Three protons and three neutrons in the 0h11/2 shell with a schematic force: bounds on the lowest I = 7, T = 0 level

Three protons and three neutrons occupy one j = 11/2 orbit, a finite basis of 24 states. In MeV,
H = n₀ − n₁ + 2 n₂ − 2 n₄ − 3 n₅ − n₇ − 3 n₈ − 2 n₉ + n₁₀,
where n_J counts the pairs of angular momentum J = 0, …, 11 (isospin 1 for even J, 0 for odd). Bound E, the lowest of the 61 levels with total spin I = 7 and isospin T = 0.

Bounds are rounded outwards (lower ones down, upper ones up), and the certificate's collected terms down. Gaps and percentages come from the printed numbers.

⟨H⟩ depends only on the mean n_J ≥ 0, so minimizing it under any conditions that every state obeys bounds E from below. There are 6·5/2 = 15 pairs, so E ≥ 15·(−3) = −45. Written as a sum over pairs, T² fixes Y = n₀ + n₂ + n₄ + n₆ + n₈ + n₁₀ at T(T + 1)/2 + 3·6·4/8 = 9. Likewise I² fixes X = 2 n₁ + 6 n₂ + 12 n₃ + 20 n₄ + 30 n₅ + 42 n₆ + 56 n₇ + 72 n₈ + 90 n₉ + 110 n₁₀ + 132 n₁₁ at I(I + 1) + 6·4·j(j + 1) = 56 + 858 = 914. These sum rules give −43.57, at n₅ = 137/30, n₈ = 9 and n₉ = 43/30.

The square of the rank-k multipole operator (k = 2, …, 11) can't be negative. Recoupled into pairs, it is G_k = 6 + 2 Σ R_k(J) n_J ≥ 0, with R_k(J) = −12(−1)^J{11/2 11/2 J; 11/2 11/2 k} (a 6j symbol). The isovector one (k ≥ 1) is G′_k = 18 + 2 (Σ_(J even) − 3 Σ_(J odd)) R_k(J) n_J ≥ 0. The SO(5) quasi-spin Casimir gives n₀ = [(6 − v)(24 − v)/4 + t(t + 1)]/12 at seniority v and reduced isospin t. State counting allows (v, t) = (2, 0), (4, 1) and (6, 0), with n₀ = 11/6, 1 and 0, so n₀ ≤ 11/6.

Of these 22 inequalities the minimum violates two. Each step imposes the violated one that raises the bound most. Bounds come from the unrounded minima.
1. G₇ = 6 − (461890 n₀ + 100130 n₁ − 204782 n₂ − 132430 n₃ + 127585 n₄ + 135185 n₅ − 114855 n₆ − 107031 n₇ + 182055 n₈ − 102985 n₉ + 27775 n₁₀ − 3025 n₁₁)/230945 is −3.13 there. Imposing G₇ ≥ 0 gives E ≥ −38.40, at n₄ ≈ 2.77, n₅ ≈ 2.17, n₈ ≈ 6.23 and n₉ ≈ 3.83. In its place, G₂ (which was −4.4) would give −39.88.
2. G₂ = 6 + (10010 n₀ + 9170 n₁ + 7562 n₂ + 5330 n₃ + 2690 n₄ − 70 n₅ − 2590 n₆ − 4438 n₇ − 5110 n₈ − 4030 n₉ − 550 n₁₀ + 6050 n₁₁)/5005 is −1.99 there. Imposing G₂ ≥ 0 gives E ≥ −36.56, at n₄ ≈ 3.36, n₅ ≈ 2.06, n₈ ≈ 5.64, n₉ ≈ 3.37 and n₁₁ ≈ 0.575.
Now all 22 hold. For a certificate, subtract the conditions with rounded multipliers, collect terms, and give all 15 pairs the lowest coefficient:
H ≥ H − 0.936 G₇ − 0.927 G₂ − 0.586 (Y − 9) − 0.0128 (X − 914)
≥ 5.7952 + 0.4320 n₀ − 2.3183 n₁ − 0.8934 n₂ − 1.6776 n₃ − 2.8232 n₄ − 2.8232 n₅ − 1.1094 n₆ − 1.3287 n₇ − 2.8233 n₈ − 2.8230 n₉ − 0.7796 n₁₀ − 2.8225 n₁₁
≥ 5.7952 − 15·2.8233 ≥ −36.56.
Leaving out one group at a time, the linear program falls to −39.88 without the odd-rank G_k and to −38.40 without the even-rank G_k, and can spare seniority or the G′_k.

Trial states in this sector bound E from above. One of greatest G₂, with n_J ≈ 0.59, 0.55, 1.96, 1.15, 2.18, 0.63, 1.09, 0.55, 0.20, 0.14, 2.98, 2.98, gives E ≤ −0.70. The best I = 7, T = 0 vector in 1,679 determinants (80 ms), with n_J ≈ 0.03, 0.04, 0.54, 0.62, 3.01, 0.82, 0.85, 0.59, 4.23, 2.66, 0.34, 1.28, gives E ≤ −25.66. The best vector's excess of 10.90 MeV over −36.56 comes from the certificate's terms (multiplier times value in the unrounded state), led by 0.927·3.30 for G₂ (28%), 0.936·3.14 for G₇ (27%), 1.7139·0.850 for n₆ (13%), 1.9299·0.542 for n₂ (10%) and 1.4946·0.589 for n₇ (8%).

For O of the form a†a†a† (T1) or a†a†a (T2), the three-body terms of O†O + OO† ≥ 0 cancel, which leaves 61 matrix conditions on the n_J, of size ≤ 12. Step 2 violates 15, above all T2 at rank 7/2 and isospin 1/2. That one implies −60 n₀ − 3 n₁ + 99 n₂ + 46 n₃ − 4 n₄ − 4 n₅ + 48 n₆ + 39 n₇ − 31 n₈ + 28 n₉ + 7 n₁₀ + 20 n₁₁ ≥ 0, where step 2 has −91, and this cut alone gives −34.57. With all 61, a minimum (uncertified) has n_J ≈ 0, 0.00, 0.55, 0.89, 2.22, 1.25, 0.46, 0.19, 5.78, 2.68, 0.00, 0.99.
conditions | E ≥ | gap | time
sum rules | −43.57 | 130% | <1 ms
linear program | −36.56 | 79% | 3 ms
+ T1 | −36.56 | 79% | 50 ms
+ T2 | −29.99 | 31% | 0.1 s
Gaps to the upper bound are shares of the 13.77 MeV of binding below −11.89, the mean energy of all T = 0 states. So −29.99 ≤ E ≤ −25.66 MeV, with the lower bound from the T2 row, whose own certificate isn't printed.

Adding ⟨H⟩ ≤ −25.66 and extremizing each n_J encloses its mean in the true lowest state.
J | linear program | + T1, T2
0 | 0.00 to 1.84 | 0.00 to 0.83
1 | 0.00 to 3.07 | 0.00 to 1.80
2 | 0.00 to 2.91 | 0.00 to 2.02
3 | 0.00 to 3.88 | 0.00 to 2.17
4 | 0.00 to 6.51 | 0.00 to 5.39
5 | 0.00 to 5.96 | 0.00 to 2.98
6 | 0.00 to 4.55 | 0.00 to 3.39
7 | 0.00 to 4.85 | 0.00 to 2.99
8 | 0.83 to 8.94 | 2.51 to 7.37
9 | 0.00 to 6.00 | 0.00 to 4.77
10 | 0.00 to 3.67 | 0.00 to 2.07
11 | 0.00 to 3.75 | 0.00 to 2.61